Density-matrix conditions for the anion of isobenzofuran in the extended Hubbard model

The neutral parent is C₈H₆O, with the SMILES c1ccc2cocc2c1. Its nine heavy atoms, numbered in that order, have one π orbital each, and the 10 bonds are 1–2–…–9, 1–9 and 4–8. The Hamiltonian is H = −t Σ hᵢⱼ + Σ εᵢnᵢ + U Σ nᵢ↑nᵢ↓ + V Σ (nᵢ − zᵢ)(nⱼ − zⱼ), where hᵢⱼ = Σσ (c†ᵢσ cⱼσ + h.c.) hops along a bond. Here t = 1, U = 3 and V = 0.5 on the bonds, so energies are in units of t. The site energy εᵢ is −3.5 on oxygen 6, and 0 elsewhere. The core charge zᵢ is 2 on atom 6, and 1 elsewhere.

We bound E₀, the lowest energy of this finite lattice model with 11 π electrons and any spin, by minimizing ⟨H⟩ under conditions that every two-electron density matrix obeys. The dual solutions are verified in interval arithmetic.

Bounds are rounded outwards (lower ones down, upper ones up). Gaps, gains and their percentages come from the printed numbers.

The Hückel levels are −4.043, −2.110, −1.206, −1.194, −0.295, 0.562, 1.295, 1.297 and 2.194, so 11 free electrons leave an open shell, with one in the orbital at 0.562. The best determinant found gives E₀ ≤ −7.656 and a Lanczos vector of spin 1/2 over 10,584 determinants gives E₀ ≤ −8.359, a correlation energy of 0.703.

Averaged over spin rotations and the symmetry (1↔2, 3↔9, 4↔8, 5↔7), the one- and two-electron density matrices have 906 distinct entries, which fix ⟨H⟩ and are tied by ⟨Σnᵢ⟩ = 11 and ⟨c†c(Σnᵢ − 11)⟩ = 0. Condition D asks for ⟨A†A⟩ ≥ 0 for every combination A of products cc, which gives blocks of 45 singlet and 36 triplet pairs. Alone, it lets all 55 electron pairs take the ground state of two electrons with the one-body terms divided by 10, after the products of charges are expanded. That energy is at least −0.8317 for a singlet and −0.8268 for a triplet, so E₀ ≥ 6 + 55×(−0.8317) = −39.7435. This puts 6.52 electrons in one orbital.

Q does the same for c†c†, and G for c†c less a constant, with 81 charge and 81 spin operators. T1 and T2 ask for ⟨A†A + AA†⟩ ≥ 0 with A made of ccc or of c†cc, in which three-electron terms cancel. Here their terms lie on at most two atoms or on one of the 13 connected triples. Symmetry splits the blocks further.

conditions | largest block | seconds | E₀ ≥ | gap/correlation energy
DQ | 25 | 0.9 | −9.499 | 162%
DG | 41 | 3.0 | −8.942 | 83%
DQG | 41 | 3.5 | −8.634 | 39%
DQG + T1 | 49 | 4.4 | −8.568 | 30%
DQG + T2 terms within a bond | 41 | 3.5 | −8.634 | 39%
DQG + T2 terms on any two atoms | 113 | 5.3 | −8.576 | 31%
DQG + T1 + T2 | 152 | 12 | −8.504 | 21%
DQG at Sᶻ = ½, without the spin average | 81 | 44 | −8.549 | 27%

The optima found violate the missing conditions by these lowest eigenvalues, for A with a unit vector of coefficients over distinct products of spin orbitals.

optimum | Q (singlet, triplet) | G (charge, spin) | T1 (spin ½, 3/2) | T2 (spin ½, 3/2)
D | −4.4, −4.4 | −24, −29 | −4.4, −2.4 | −23, −23
DQ | imposed | −0.38, −0.17 | −0.11, ≥ 0 | −0.29, −0.15
DG | −0.098, −0.041 | imposed | −0.057, ≥ 0 | −0.085, −0.035
DQG | imposed | imposed | −0.015, −0.0026 | −0.018, −0.013
DQG + T1 | imposed | imposed | imposed | −0.012, −0.012

A most violated T2 operator at the DQG optimum has 10%, 73% and 17% of its weight on one, two and three atoms. Of the 0.130 that T1 and T2 gain together, T1 alone brings 51% and T2 within bonds 0%. Taking one block out of DQG lowers its unrounded bound by 0.522 for G's charge block, 0.207 for G's spin block, 0.193 for Q's singlets, 0.056 for D's singlets and 0.027 for Q's triplets, and by under 0.001 for D's triplets. Some of the uncertified optimal moments compare with the symmetry-averaged trial state's as follows.

moment | DQ | DQG | all five | trial state
⟨n₁⟩ | 1.135 | 1.131 | 1.133 | 1.131
⟨n₃⟩ | 1.172 | 1.168 | 1.169 | 1.172
⟨n₄⟩ | 1.092 | 1.093 | 1.093 | 1.087
⟨n₅⟩ | 1.193 | 1.191 | 1.191 | 1.196
⟨n₆⟩ | 1.814 | 1.834 | 1.827 | 1.829
⟨n₁↑n₁↓⟩ | 0.203 | 0.230 | 0.242 | 0.249
⟨n₃↑n₃↓⟩ | 0.216 | 0.240 | 0.254 | 0.265
⟨n₄↑n₄↓⟩ | 0.183 | 0.218 | 0.230 | 0.233
⟨n₅↑n₅↓⟩ | 0.229 | 0.246 | 0.253 | 0.264
⟨n₆↑n₆↓⟩ | 0.815 | 0.837 | 0.829 | 0.833
⟨h₁₂⟩ | 1.175 | 1.165 | 1.161 | 1.182
⟨h₁₉⟩ | 1.113 | 1.141 | 1.165 | 1.185
⟨h₃₄⟩ | 0.904 | 0.944 | 0.958 | 0.949
⟨h₄₅⟩ | 1.203 | 1.212 | 1.220 | 1.255
⟨h₄₈⟩ | 0.838 | 0.844 | 0.862 | 0.832
⟨S₁·S₂⟩ | −0.351 | −0.247 | −0.223 | −0.218
⟨S₁·S₉⟩ | −0.318 | −0.238 | −0.228 | −0.219
⟨S₃·S₄⟩ | −0.222 | −0.168 | −0.152 | −0.139
⟨S₄·S₅⟩ | −0.375 | −0.277 | −0.267 | −0.266
natural occupation 5 | 1.877 | 1.856 | 1.867 | 1.885
natural occupation 6 | 1.053 | 1.024 | 1.002 | 1.008
natural occupation 7 | 0.123 | 0.141 | 0.140 | 0.110

As the electron number N varies, the first three rungs give these lower bounds.

N | best determinant | trial spin | E₀ ≤ | DQ | DG | DQG | last gap/correlation energy
8 | −11.560 | 0 | −12.267 | −13.432 | −12.564 | −12.491 | 32%
9 | −11.085 | 1/2 | −11.796 | −13.084 | −12.188 | −12.083 | 40%
10 | −10.021 | 0 | −10.811 | −12.023 | −11.094 | −10.985 | 22%
11 | −7.656 | 1/2 | −8.359 | −9.499 | −8.942 | −8.634 | 39%
12 | −4.828 | 0 | −5.490 | −6.335 | −6.104 | −5.638 | 22%